The best order of 6 unequal screened charges in a linear harmonic trap

6 classical particles move on the x axis: 3 of kind A (charge q = 3, trap energy 0.5x²), 2 of kind B (charge q = 4, trap energy 0.5x²) and 1 of kind C (charge q = 9, trap energy 0.5x²). A pair at distance r adds qq′ exp(−r)/r. Find the order in the ground state, and enclose its energy E₀.

Bounds, including the cost of other orders, are rounded outwards (lower ones down, upper ones up), and the closest rival's energy down and its slack up. Percentages come from the printed bounds.

Clusters first. Write each trap energy as kx²/2. The k total 6, so Lagrange's identity bounds the trap energy below by Σ_pairs kk′r²/12, and each pair can be minimized alone.
pair | number | energy | best r | minimum
AA | 3 | (1/12)r² + 9 exp(−r)/r | 2.496 | 0.8163
AB | 6 | (1/12)r² + 12 exp(−r)/r | 2.649 | 0.9051
AC | 3 | (1/12)r² + 27 exp(−r)/r | 3.103 | 1.1932
BB | 1 | (1/12)r² + 16 exp(−r)/r | 2.806 | 1.0008
BC | 2 | (1/12)r² + 36 exp(−r)/r | 3.271 | 1.3095
So E₀ ≥ 15.07. The sum of a triple's three such pair energies has the minimum (certified as below) AAA 3.259 (×1), AAB 3.457 (×6), AAC 4.096 (×3), BAB 3.660 (×3), BAC 4.311 (×6), BBC 4.768 (×1). Each pair lies in 4 triples, and dividing the total by 4 gives E₀ ≥ 19.47. The 15 clusters of 4, divided by 6, give 23.21. The 6 clusters of 5, divided by 4, give 26.52.

In a fixed order each pair energy is convex in x′ − x, so it lies above its tangent at trial positions, a constant force qq′ e⁻ʳ(1 + r)/r². The particles then decouple. With G the net force on one from the others, minimizing kx²/2 − Gx gives E ≥ E_trial − Σ (kx − G)²/(2k) for that whole order. Take BBAAAC at −3.52, −1.9, −0.59, 0.56, 1.76, 3.69. For each later particle, a row gives the distance, the pair energy and the force on that particle.
B₁ | 1.62, 1.95456, 3.1611 | 2.93, 0.21869, 0.2933 | 4.08, 0.04973, 0.0619 | 5.28, 0.01157, 0.0138 | 7.21, 0.00369, 0.0042
B₂ | 1.31, 2.47163, 4.3584 | 2.46, 0.41676, 0.5862 | 3.66, 0.08437, 0.1074 | 5.59, 0.02405, 0.0284
A₃ | 1.15, 2.47803, 4.6328 | 2.35, 0.36524, 0.5207 | 4.28, 0.08733, 0.1077
A₄ | 1.2, 2.25896, 4.1414 | 3.13, 0.37712, 0.4976
A₅ | 1.93, 2.03057, 3.0827
particle | G | kx | slack
B₁ | −3.5343 | −3.52 | 0.000102
B₂ | −1.9193 | −1.9 | 0.000186
A₃ | −0.6095 | −0.59 | 0.000190
A₄ | 0.6419 | 0.56 | 0.00335
A₅ | 1.7006 | 1.76 | 0.00176
C₆ | 3.7206 | 3.69 | 0.000468
The rows' pair energies sum to 2.23824 + 2.99681 + 2.9306 + 2.63608 + 2.03057, and the trap adds 16.68790. The minimum for BBAAAC is therefore in [29.5141, 29.5202].

trial for BBAAAC | lower | upper | gap/E₀
equal spacing 1.4 from −3.5, matched to the equilibrium | −18 | 32 | 169%
equilibrium rounded to 0.1 | 29.13 | 29.54 | 1.4%
equilibrium rounded to 0.01 | 29.5141 | 29.5202 | 0.021%
equilibrium rounded to 0.001 | 29.51955 | 29.51994 | 0.0013%
Measured from the final upper bound, the cluster bounds leave 49%, 34%, 21% and 10%.

The closest rival, BAAABC, taken at −3.41, −1.9, −0.7, 0.45, 1.76, 3.81, has the unbalanced forces −0.019, 0.03, −0.055, 0.065, −0.051, 0.019, so it can't go below its energy less its slack, 29.6054 − 0.0058 = 29.5996. Certifying all 30 orders (up to reflection) at their equilibria, in interval arithmetic, took 0.04 s. The table has the lowest 14 and the highest two.
rank | order | spacings | E, at least
1 | BBAAAC | 1.62, 1.31, 1.15, 1.20, 1.93 | 29.51992
2 | BAAABC | 1.51, 1.20, 1.15, 1.31, 2.05 | 29.6052
3 | BABAAC | 1.51, 1.30, 1.26, 1.19, 1.93 | 29.825
4 | BAABAC | 1.51, 1.20, 1.26, 1.30, 1.93 | 29.846
5 | ABAABC | 1.48, 1.31, 1.15, 1.30, 2.05 | 30.339
6 | ABBAAC | 1.47, 1.42, 1.26, 1.19, 1.93 | 30.58
7 | ABABAC | 1.47, 1.31, 1.26, 1.30, 1.93 | 30.58
8 | AABABC | 1.37, 1.30, 1.26, 1.30, 2.05 | 30.67
9 | AAABBC | 1.37, 1.19, 1.25, 1.41, 2.04 | 30.72
10 | AABBAC | 1.36, 1.30, 1.37, 1.30, 1.92 | 30.94
11 | BAAACB | 1.50, 1.19, 1.14, 1.67, 1.97 | 32.17
12 | ACAABB | 1.81, 1.67, 1.14, 1.30, 1.61 | 32.82
13 | ABAACB | 1.47, 1.30, 1.14, 1.67, 1.97 | 32.93
14 | ACABAB | 1.81, 1.67, 1.25, 1.29, 1.49 | 33.17
29 | AACBBA | 1.34, 1.62, 1.72, 1.39, 1.44 | 35.56
30 | AABCBA | 1.34, 1.27, 1.71, 1.75, 1.43 | 35.66
The first equilibrium's energy is at most 29.51993. So 29.51992 ≤ E₀ ≤ 29.51993, and the ground state is BBAAAC. Any inequivalent order costs at least 0.085 more, about 0.29% of E₀.